Proving which isomer is lower

Example 1: nitromethane or the molecule CH₃NO₂ (SMILES N=COO), in 6-31G

A. Nitromethane (CH₃NO₂, SMILES C[N+](=O)[O-], with its heavy atoms numbered from the left). Its nuclei are fixed at these points, in Å:
C −1.298 0.004 0
N 0.171 0.006 0
O3 0.721 −0.002 1.072
O4 0.721 −0.002 −1.072
H5 −1.636 −1.032 0
H6 −1.659 0.496 0.9
H7 −1.659 0.496 −0.9
We keep 24 electrons in 38 localized RHF/6-31G orbitals, and freeze 8 core electrons. They are 12 filled, 7 empty valence and 19 outer. Its Hartree–Fock energy is −243.52487 hartree.

B. The molecule CH₃NO₂ (SMILES N=COO, with its heavy atoms numbered from the left). Its nuclei are fixed at these points, in Å:
N 0.617 −1.213 0
C −0.531 −0.697 0
O3 −0.7 0.613 0
O4 0.516 1.321 0
H5 0.665 −2.221 0
H6 −1.516 −1.171 0
H7 1.181 0.593 0
We keep 24 electrons in 38 localized RHF/6-31G orbitals, and freeze 8 core electrons. They are 12 filled, 7 empty valence and 19 outer. Its Hartree–Fock energy is −243.54025 hartree.

Each has a Hamiltonian H in its orbitals, defined by its integrals rounded to doubles. Let E(A) and E(B) be their lowest singlet energies, in this finite basis and not the continuum. They are in millihartree, each measured from its own Hartree–Fock energy as rounded above. Hartree–Fock means the solution that our iterations reach, which need not be the lowest. Bounds are proved, rounding errors included, and other numbers are only computed. The bounds on each energy are rounded outwards, and their sums and differences come from the printed numbers. A solve can stop short of its optimum, usually by under 0.1 millihartree, so two solves of the same program can differ slightly. We want the change in total energy from A to B, with the nuclei fixed. Hartree–Fock puts it at −15.38, so it is D = −15.38 + E(B) − E(A).

To gauge the correlation, we look at some of the strongest pair excitations, which move both electrons of a filled orbital i to an empty one a. Each couples to Hartree–Fock by K = (ia|ia) and lies Δ above it, so mixing in that one alone changes the energy by Δ/2 − √(Δ²/4 + K²).
A. Pair excitations: π(N–O4) → π*(O3–N–O4) has K = 143 and Δ = 928, which give −21.5; σ(N–O4) → σ*(N–O4) has K = 204 and Δ = 2867, which give −14.4.
B. Pair excitations: σ(O3–O4) → σ*(O3–O4) has K = 224 and Δ = 1576, which give −31.2; πz(N–C) → πz*(N–C) has K = 143 and Δ = 797, which give −24.9.

A lower bound L comes from a semidefinite program that writes H − L as a sum of squares, plus terms that vanish at this electron number and spin. The P, Q and G conditions supply the squares O†O in which O is a sum of terms a_p a_q (P), of terms a†_p a†_q (Q), or of terms a†_p a_q and a constant (G). The T2′ condition supplies (C + u)†(C + u) + (C + v)(C + v)†, whose three-body parts cancel. Here C is a sum of cubic terms a†_p a_q a_r, and u and v are sums of single annihilators. We use the doublet part of T2′, in which C has spin ½ and is a sum of terms E_pq a_r, where E_pq = a†_p↑ a_q↑ + a†_p↓ a_q↓. The dual program minimizes the energy over one- and two-electron density matrices that give the vanishing terms a zero mean and no allowed square a negative one. No real state need have these relaxed density matrices. A square's mean is a quadratic form in its coefficients, so each condition says that this form's matrix has no negative eigenvalue. To write it, we normal-order the terms with respect to Hartree–Fock, and count distinct products of spin-orbital operators as orthonormal.

Upper bounds come from selected-CI trial states. For each energy we try two or more choices of orbitals and starting point, suggested by a rough solve with T2′ in full, and keep the most promising.

Errors don't cancel when we bound each energy separately: a lower bound on D needs lower bounds on the energies that it adds and upper bounds on those that it subtracts. We first compute a series of bounds on each energy, from cheap to costly. To see which of them matter for D, we then start from the cheapest and bring in the others one at a time. Each step goes where the slack is, as judged from the bounds already in use. We estimate each energy as its trial state's plus the second-order perturbation correction, and a bound's slack as its distance from that estimate. If a lower bound passes the estimate, we measure the slack from that bound instead. Where a second-order correction has too many terms to sum, we estimate it from a random sample of them. Until the sign of D is proved, we aim to prove the sign of its present estimate. A lower bound is raised by allowing T2′ on more index triples pqr, with any u and v. Occupied means filled in Hartree–Fock, and outer orbitals are the empty ones beyond the valence shells. We give the lowest eigenvalue of that T2′ matrix at the previous lower bound's relaxed density matrices, in thousandths. A negative eigenvalue is a violation, and any above −0.05 is shown as 0.

We start with the smallest trial states, and the lower bounds from P, Q and G alone:
energy | determinants | in | upper bound | correction | estimate | lower bound
E(A) | 1,000 | localized orbitals | −349.64 | −152.36 | −502.00 | −654.43
E(B) | 996 | localized orbitals | −338.63 | −131.03 | −469.66 | −626.10
So D ≥ −15.38 − 626.10 + 349.64 = −291.84 and D ≤ −15.38 − 338.63 + 654.43 = 300.42, and we estimate D ≈ 16.96.

Step 1, aiming to prove D > 0. The slack that we can reduce is 152.36 above E(A) and 156.44 below E(B).
We take the next lower bound on E(B), which allows T2′ on the 5472 triples with q and r occupied, where the lowest eigenvalue is −34.7. Then E(B) ≥ −576.62, which gains 49.48.
So D ≥ −15.38 − 576.62 + 349.64 = −242.36.

Step 2, aiming to prove D > 0. The slack that we can reduce is 152.36 above E(A) and 106.96 below E(B).
We take the next trial state for E(A), of about 5,000 determinants. Then E(A) ≤ −413.74, which gains 64.10, and the correction of −88.21 makes the estimate −501.95.
So D ≥ −15.38 − 576.62 + 413.74 = −178.26.

Step 3, aiming to prove D > 0. The slack that we can reduce is 88.21 above E(A) and 106.96 below E(B).
We take the next lower bound on E(B), which allows T2′ on the 37296 triples with at least one index occupied, where the lowest eigenvalue is −34.5. Then E(B) ≥ −491.43, which gains 85.19.
So D ≥ −15.38 − 491.43 + 413.74 = −93.07.

Step 4, aiming to prove D > 0. The slack that we can reduce is 88.21 above E(A) and 21.77 below E(B).
We take the next trial state for E(A), of about 100,000 determinants. Then E(A) ≤ −465.08, which gains 51.34, and the correction of −29.33 makes the estimate −494.41.
So D ≥ −15.38 − 491.43 + 465.08 = −41.73.

Step 5, aiming to prove D > 0. The slack that we can reduce is 29.33 above E(A) and 21.77 below E(B).
We take the next trial state for E(A), of about 500,000 determinants. Then E(A) ≤ −478.97, which gains 13.89, and the correction of −20.86 makes the estimate −499.83.
So D ≥ −15.38 − 491.43 + 478.97 = −27.84.

Step 6, aiming to prove D > 0. The slack that we can reduce is 20.86 above E(A) and 21.77 below E(B).
We take the next lower bound on E(B), which allows T2′ on all 54872 triples, where the lowest eigenvalue is −2.1. Then E(B) ≥ −485.60, which gains 5.83.
So D ≥ −15.38 − 485.60 + 478.97 = −22.01.

Step 7, aiming to prove D > 0. The slack that we can reduce is 20.86 above E(A).
We take the next trial state for E(A), of about 2.4 million determinants. Then E(A) ≤ −488.30, which gains 9.33, and the correction of −14.48 makes the estimate −502.78.
So D ≥ −15.38 − 485.60 + 488.30 = −12.68.

We have no more bounds that could help to prove D > 0. We narrow the interval from its other side.

Step 8. The slack that we can reduce is 151.65 below E(A) and 131.03 above E(B).
We take the next lower bound on E(A), which allows T2′ on the 5472 triples with q and r occupied, where the lowest eigenvalue is −28.1. Then E(A) ≥ −600.54, which gains 53.89.
So D ≤ −15.38 − 338.63 + 600.54 = 246.53.

Step 9. The slack that we can reduce is 97.76 below E(A) and 131.03 above E(B).
We take the next trial state for E(B), of about 5,000 determinants. Then E(B) ≤ −400.33, which gains 61.70, and the correction of −72.64 makes the estimate −472.97.
So D ≤ −15.38 − 400.33 + 600.54 = 184.83.

Step 10. The slack that we can reduce is 97.76 below E(A) and 72.64 above E(B).
We take the next lower bound on E(A), which allows T2′ on the 37296 triples with at least one index occupied, where the lowest eigenvalue is −28.9. Then E(A) ≥ −513.51, which gains 87.03.
So D ≤ −15.38 − 400.33 + 513.51 = 97.80.

Step 11. The slack that we can reduce is 10.73 below E(A) and 72.64 above E(B).
We take the next trial state for E(B), of about 50,000 determinants. Then E(B) ≤ −440.15, which gains 39.82, and the correction of −35.14 makes the estimate −475.29.
So D ≤ −15.38 − 440.15 + 513.51 = 57.98.

Step 12. The slack that we can reduce is 10.73 below E(A) and 35.14 above E(B).
We take the next trial state for E(B), of about 500,000 determinants. Then E(B) ≤ −459.86, which gains 19.71, and the correction of −23.24 makes the estimate −483.10.
So D ≤ −15.38 − 459.86 + 513.51 = 38.27.

Step 13. The slack that we can reduce is 10.73 below E(A) and 23.24 above E(B).
We take the next trial state for E(B), of about 2.6 million determinants. Then E(B) ≤ −469.17, which gains 9.31, and the correction of −9.09 makes the estimate −478.26.
So D ≤ −15.38 − 469.17 + 513.51 = 28.96.

Step 14. The slack that we can reduce is 10.73 below E(A).
We take the next lower bound on E(A), which allows T2′ on all 54872 triples, where the lowest eigenvalue is −3.5. Then E(A) ≥ −506.87, which gains 6.64.
So D ≤ −15.38 − 469.17 + 506.87 = 22.32.

In the end −12.68 ≤ D ≤ 22.32, which is about −8.0 to 14.0 kcal/mol, and its sign stays unproved. The estimated slack that remains is 11.43 in the lower bounds and 23.57 in the upper bounds.

Example 2: the singlet C₃H₄FN (SMILES C=NC[C]F) or the molecule C₃H₄FN (SMILES C=CC=NF), in STO-3G

The definitions and methods carry over from above, with every symbol now referring to this example.

A. The singlet C₃H₄FN (SMILES C=NC[C]F, with its heavy atoms numbered from the left). Its nuclei are fixed at these points, in Å:
C1 −0.196 0.533 −1.694
N 0.478 −0.265 −1.005
C3 −0.085 −1.001 0.07
C4 −0.113 −0.383 1.416
F 0.082 0.926 1.356
H6 0.312 1.109 −2.452
H7 −1.276 0.693 −1.59
H8 0.417 −1.969 0.158
H9 −1.171 −1.213 −0.039
We keep 28 electrons in 24 localized RHF/STO-3G orbitals, and freeze 10 core electrons. They are 14 filled and 10 empty valence. Its Hartree–Fock energy is −266.14717 hartree.

B. The molecule C₃H₄FN (SMILES C=CC=NF, with its heavy atoms numbered from the left). Its nuclei are fixed at these points, in Å:
C1 −0.263 −2.375 0
C2 0.421 −1.236 0
C3 −0.225 0.055 0
N 0.492 1.097 0
F −0.235 2.28 0
H6 0.23 −3.332 0
H7 −1.341 −2.389 0
H8 1.501 −1.22 0
H9 −1.315 0.083 0
We keep 28 electrons in 24 localized RHF/STO-3G orbitals, and freeze 10 core electrons. They are 14 filled and 10 empty valence. Its Hartree–Fock energy is −266.20423 hartree.

Let E(A) and E(B) be their lowest singlet energies, in this finite basis and not the continuum. They are in millihartree, each measured from its own Hartree–Fock energy as rounded above. We want the change in total energy from A to B, with the nuclei fixed. Hartree–Fock puts it at −57.06, so it is D = −57.06 + E(B) − E(A).

A. Pair excitations: π(C1–N) → π*(C1–N) has K = 181 and Δ = 727, which give −42.6; σ(C3–H9) → σ*(C3–H9) has K = 161 and Δ = 1722, which give −14.9.
B. Pair excitations: πz(C3–N) → πz*(C3–N) has K = 174 and Δ = 754, which give −38.2; πz(C1–C2) → πz*(C1–C2) has K = 164 and Δ = 676, which give −37.7.

Occupied means filled in Hartree–Fock.

We start with the smallest trial states, and the lower bounds from P, Q and G alone:
energy | determinants | in | upper bound | correction | estimate | lower bound
E(A) | 995 | localized orbitals | −237.59 | −54.56 | −292.15 | −405.39
E(B) | 2,000 | localized orbitals | −295.80 | −23.87 | −319.67 | −431.87
So D ≥ −57.06 − 431.87 + 237.59 = −251.34 and D ≤ −57.06 − 295.80 + 405.39 = 52.53, and we estimate D ≈ −84.58.

Step 1, aiming to prove D < 0. The slack that we can reduce is 113.24 below E(A) and 23.87 above E(B).
We take the next lower bound on E(A), which allows T2′ on the 4704 triples with q and r occupied, where the lowest eigenvalue is −30.8. Then E(A) ≥ −356.91, which gains 48.48.
So D ≤ −57.06 − 295.80 + 356.91 = 4.05.

Step 2, aiming to prove D < 0. The slack that we can reduce is 64.76 below E(A) and 23.87 above E(B).
We take the next lower bound on E(A), which allows T2′ on all 13824 triples, where the lowest eigenvalue is −38.7. Then E(A) ≥ −299.47, which gains 57.44.
So D ≤ −57.06 − 295.80 + 299.47 = −53.39.

That proves that B lies below A. We go on to narrow the interval.

Step 3. The slack that we can reduce is 54.56 above E(A), 112.20 below E(B) and 23.87 above E(B).
We take the next lower bound on E(B), which allows T2′ on the 4704 triples with q and r occupied, where the lowest eigenvalue is −26.7. Then E(B) ≥ −379.83, which gains 52.04.
So D ≥ −57.06 − 379.83 + 237.59 = −199.30.

Step 4. The slack that we can reduce is 54.56 above E(A), 60.16 below E(B) and 23.87 above E(B).
We take the next lower bound on E(B), which allows T2′ on all 13824 triples, where the lowest eigenvalue is −34.9. Then E(B) ≥ −328.43, which gains 51.40.
So D ≥ −57.06 − 328.43 + 237.59 = −147.90.

Step 5. The slack that we can reduce is 54.56 above E(A) and 23.87 above E(B).
We take the next trial state for E(A), of about 20,000 determinants. Then E(A) ≤ −285.06, which gains 47.47, and the correction of −9.04 makes the estimate −294.10.
So D ≥ −57.06 − 328.43 + 285.06 = −100.43.

Step 6. The slack that we can reduce is 9.04 above E(A) and 23.87 above E(B).
We take the next trial state for E(B), of about 20,000 determinants. Then E(B) ≤ −315.16, which gains 19.36, and the correction of −8.17 makes the estimate −323.33.
So D ≤ −57.06 − 315.16 + 299.47 = −72.75.

Step 7. The slack that we can reduce is 9.04 above E(A) and 8.17 above E(B).
We take the next trial state for E(A), of about 400,000 determinants. Then E(A) ≤ −293.32, which gains 8.26, and the correction of −2.50 makes the estimate −295.82.
So D ≥ −57.06 − 328.43 + 293.32 = −92.17.

Step 8. The slack that we can reduce is 2.50 above E(A) and 8.17 above E(B).
We take the next trial state for E(B), of about 400,000 determinants. Then E(B) ≤ −322.78, which gains 7.62, and the correction of −2.04 makes the estimate −324.82.
So D ≤ −57.06 − 322.78 + 299.47 = −80.37.

Step 9. The slack that we can reduce is 2.50 above E(A) and 2.04 above E(B).
We take the next trial state for E(A), of about 2 million determinants. Then E(A) ≤ −294.94, which gains 1.62, and the correction of −0.94 makes the estimate −295.88.
So D ≥ −57.06 − 328.43 + 294.94 = −90.55.

Step 10. The slack that we can reduce is 2.04 above E(B).
We take the next trial state for E(B), of about 2.7 million determinants. Then E(B) ≤ −324.32, which gains 1.54, and the correction of −0.60 makes the estimate −324.92.
So D ≤ −57.06 − 324.32 + 299.47 = −81.91.

In the end −90.55 ≤ D ≤ −81.91, which is about −56.8 to −51.4 kcal/mol. The estimated slack that remains is 7.10 in the lower bounds and 1.54 in the upper bounds.